The transverse-field Ising model on a ring of 8 with a dangling site on each vertex, at Γ = 1

With Pauli matrices on 16 sites, H = C − Γ Σ Xᵢ and C = Σ J ZᵢZⱼ over 16 bonds:
J = 1 on 1–2, 1–8, 1–9, 2–3, 2–10, 3–4, 3–11, 4–5, 4–12, 5–6, 5–13, 6–7, 6–14, 7–8, 7–15, 8–16
Bound the lowest energy E₀.

Bounds are rounded outwards (lower ones down, upper ones up), and the values g(b) are rounded down before they are summed. Errors come from the printed bounds.

C is least, −16, in 2 configurations, such as {2,4,6,8,9,11,13,15} down. So −16 − 16×1 = −32 ≤ E₀ ≤ −16. Give each site half of its bonds' energy, of size at most ½Σ|J|. Xᵢ anticommutes with that, so E₀ ≥ −8×√(1² + 0.5²) − 8×√(1² + 1.5²) ≥ −23.367.

No off-diagonal element is positive, so E₀ ≥ min Hψ/ψ over configurations, for any ψ > 0 (Barta). Take ψ = r^(C/2) with r = 0.663. If flipping site i raises C by 2bᵢ, then Hψ/ψ = Σ g(bᵢ) with g(b) = −b/2 − 0.663ᵇ, which is at least −1.792 at b = 3, −1.163 at 1, −1.009 at −1, −1.932 at −3. The worst configuration at each value of C:
C | configurations | down spins of the worst | Hψ/ψ
−16 | 2 | {2,4,6,8,9,11,13,15} | 8g(3) + 8g(1) ≥ −23.64
−14 | 16 | {2,4,6,8,9,11,13} | 7g(3) + 8g(1) + g(−1) ≥ −22.857
−12 | 112 | {2,4,6,8,9,11} | 6g(3) + 8g(1) + 2g(−1) ≥ −22.074
−10 | 560 | {2,4,6,9,11,13,15} | 5g(3) + 9g(1) + g(−1) + g(−3) ≥ −22.368
−8 | 1848 | {2,4,6,9,11,13} | 5g(3) + 7g(1) + 3g(−1) + g(−3) ≥ −22.06
−6 | 4368 | {2,4,8,9,11} | 5g(3) + 5g(1) + 5g(−1) + g(−3) ≥ −21.752
−4 | 7952 | {3,5,9,10,12,14} | 3g(3) + 8g(1) + 3g(−1) + 2g(−3) ≥ −21.571
−2 | 11,440 | {2,4,9,11,13} | 3g(3) + 7g(1) + 3g(−1) + 3g(−3) ≥ −22.34
0 | 12,940 | {2,4,9,11} | 3g(3) + 5g(1) + 5g(−1) + 3g(−3) ≥ −22.032
2 | 11,440 | {2,8,9} | 3g(3) + 3g(1) + 7g(−1) + 3g(−3) ≥ −21.724
4 | 7952 | {3,9,10,12} | g(3) + 6g(1) + 5g(−1) + 4g(−3) ≥ −21.543
6 | 4368 | {2,9,11} | g(3) + 5g(1) + 5g(−1) + 5g(−3) ≥ −22.312
8 | 1848 | {2,9} | g(3) + 3g(1) + 7g(−1) + 5g(−3) ≥ −22.004
10 | 560 | {1} | g(3) + g(1) + 9g(−1) + 5g(−3) ≥ −21.696
12 | 112 | {9,10} | 2g(1) + 8g(−1) + 6g(−3) ≥ −21.99
14 | 16 | {9} | g(1) + 8g(−1) + 7g(−3) ≥ −22.759
16 | 2 | {} | 8g(−1) + 8g(−3) ≥ −23.528
So Barta's bound is E₀ ≥ −23.64.

The eigenvector certifies −20.95970 ≤ E₀ ≤ −20.95969. It has mean X ≈ 0.60, and weight ≈ 0.16 on the 2 minima of C. Optimized Barta and Rayleigh bounds, with sizes counted after symmetry, and errors from that upper end relative to the 4.95969 that it gains below −16:
  log ψ ∝ C (1 parameter, 0.1 s): −23.622 (54%) and −20.187 (16%)
  a weight per bond (2 parameters, 0.1 s): −23.027 (42%) and −20.242 (14%)
  + ZᵢZⱼ at distance 2 (4 parameters, 0.2 s): −21.824 (17%) and −20.739 (4.4%)
  + all ZᵢZⱼ (13 parameters, 0.3 s): −21.426 (9.4%) and −20.884 (1.5%)
  + any function of each bᵢ (14 parameters, 0.5 s): −21.255 (6.0%) and −20.907 (1.1%)
Minimizing ⟨H⟩ subject only to ⟨O†O⟩ ≥ 0 needs no enumeration. It gives −21.446 (9.8%; 41 moments) with O spanned by 1 and single Paulis, −21.446 (9.8%; 66 moments) with bond ZZ too and −21.046 (1.7%; 302 moments, 0.7 s) with all bond strings.

The two simple lower bounds at other fields, each retuned:
Γ | anticommutation ≥ | r | Barta ≥ | E₀ ≤
0.25 | −16.64 | 0.415 | −16.98 | −16.33
3 | −51.17 | 0.8507 | −51.20 | −49.35
10 | −161.00 | 0.9514 | −161.01 | −160.40